Counting the vibrational levels of ⁹Be⁺–³He

Let ρ = r/(2.9 Å) > 0 be the scaled separation in ⁹Be⁺–³He, and u = 1/ρ. Without rotation, in cm⁻¹,

H = −B d²/dρ² + V, B = 0.8869, V = −219u⁴ + 417u⁶ − 1758u⁸ + 2645u¹⁰ − 1521u¹² + 308u¹⁴.

B belongs to the reduced mass 2.26 daltons. V was fitted to counterpoise-corrected CCSD(T) energies in a diffuse triple-zeta basis from 2.4 to 6.3 Å (rms error 0.2% of the depth), so its coefficients are not the true long-range constants. The rounded numbers define H, whose continuum starts at 0.

Bound the number N of negative eigenvalues, and the scattering length of this model. All claims are about this model, not about experiment.

Bounds on the scattering length, and figures marked "at least" or "at most", are rounded outwards (lower ones down, upper ones up).

The substitution ψ(ρ) = ρφ(u) turns ⟨H⟩/B into ∫(φ′² + qφ²)du, where bound states have φ(0) = 0, and

q = V/(Bu⁴) ≈ −246.9 + 470.2u² − 1982u⁴ + 2982u⁶ − 1715u⁸ + 347.3u¹⁰.

The long tail is now a finite well, since q ≥ 0 beyond u ≈ 1.19833. Bargmann's bound is the integral of u|q| over that well, about 177.29 − 242.39 + 978.27 − 1585.19 + 1047.2 − 253.76 = 121.42, so N ≤ 121.

The curve Au⁶ − Cu⁴ is solvable at zero energy, by u·exp(−√(A/B)u²/2) times Laguerre polynomials, and gains a level each time C/√(AB) passes 3, 7, 11, …. It lies under V for A = 210 and C = 346.5, as 127.5 + 207u² − 1758u⁴ + 2645u⁶ − 1521u⁸ + 308u¹⁰ ≥ 0. Then C/√(AB) = 25.39, so N ≤ 6.

By Sturm's oscillation theorem, N is the number of nodes of the solution of φ″ = qφ that decays into the repulsive wall; it need not vanish at u = 0. Enclose q between staircases and integrate from a point beyond which q ≥ 0. The higher staircase, started with φ = 0, raises H and can only lose nodes. The lower one, started with φ′ = 0, can only gain them. On 8 steps of 0.15, with the phase 0.15√(−q) of each step in units of π:

u | q at most | phase | nodes so far | q at least | phase | nodes so far
1.2 to 1.05 | 2 | – | 0 | −110 | 0.50 | 1
1.05 to 0.9 | −109 | 0.50 | 0 | −199 | 0.67 | 1
0.9 to 0.75 | −198 | 0.67 | 1 | −231 | 0.73 | 2
0.75 to 0.6 | −222 | 0.71 | 2 | −232 | 0.73 | 3
0.6 to 0.45 | −210 | 0.69 | 2 | −223 | 0.71 | 3
0.45 to 0.3 | −210 | 0.69 | 3 | −219 | 0.71 | 4
0.3 to 0.15 | −218 | 0.70 | 4 | −238 | 0.74 | 5
0.15 to 0 | −237 | 0.74 | 4 | −247 | 0.75 | 6

These staircases give 4 ≤ N ≤ 6. Once the two counts agree, no level crosses zero between the staircases, and the scattering length −2.9φ′(0)/φ(0) Å lies between theirs. Starting from u = 1.6:

steps | N | scattering length (Å) | time
16 | 5 | [−42, 66] | 50 ms
64 | 5 | [−6, 15] | 200 ms
256 | 5 | [−0.1, 9.2] | 10 ms
1024 | 5 | [3.8, 5.3] | 60 ms
4096 | 5 | [4.38, 4.72] | 200 ms
16384 | 5 | [4.508, 4.587] | 900 ms

So ⁹Be⁺–³He has exactly 5 vibrational levels in this model. Bargmann's integral is 24.3 times that, and the solvable curve has 1 too many. The semiclassical count, the integer part of ∫√(−q)du/π + 1/4 = 5.469, is right. Gribakin and Flambaum's estimate of the length is −45.5704 tan 4.9688381π = 4.4756 Å, which is too low by at least 0.032 Å. Some other isotopes, with 16384 steps:

pair | B | semiclassical | N | scattering length (Å)
⁹Be⁺–⁴He | 0.7231 | 6.03 | 6 | [540, 552]

Gaps and ratios use the printed bounds unless stated. Intermediate decimals and uncertified values are each rounded from full precision.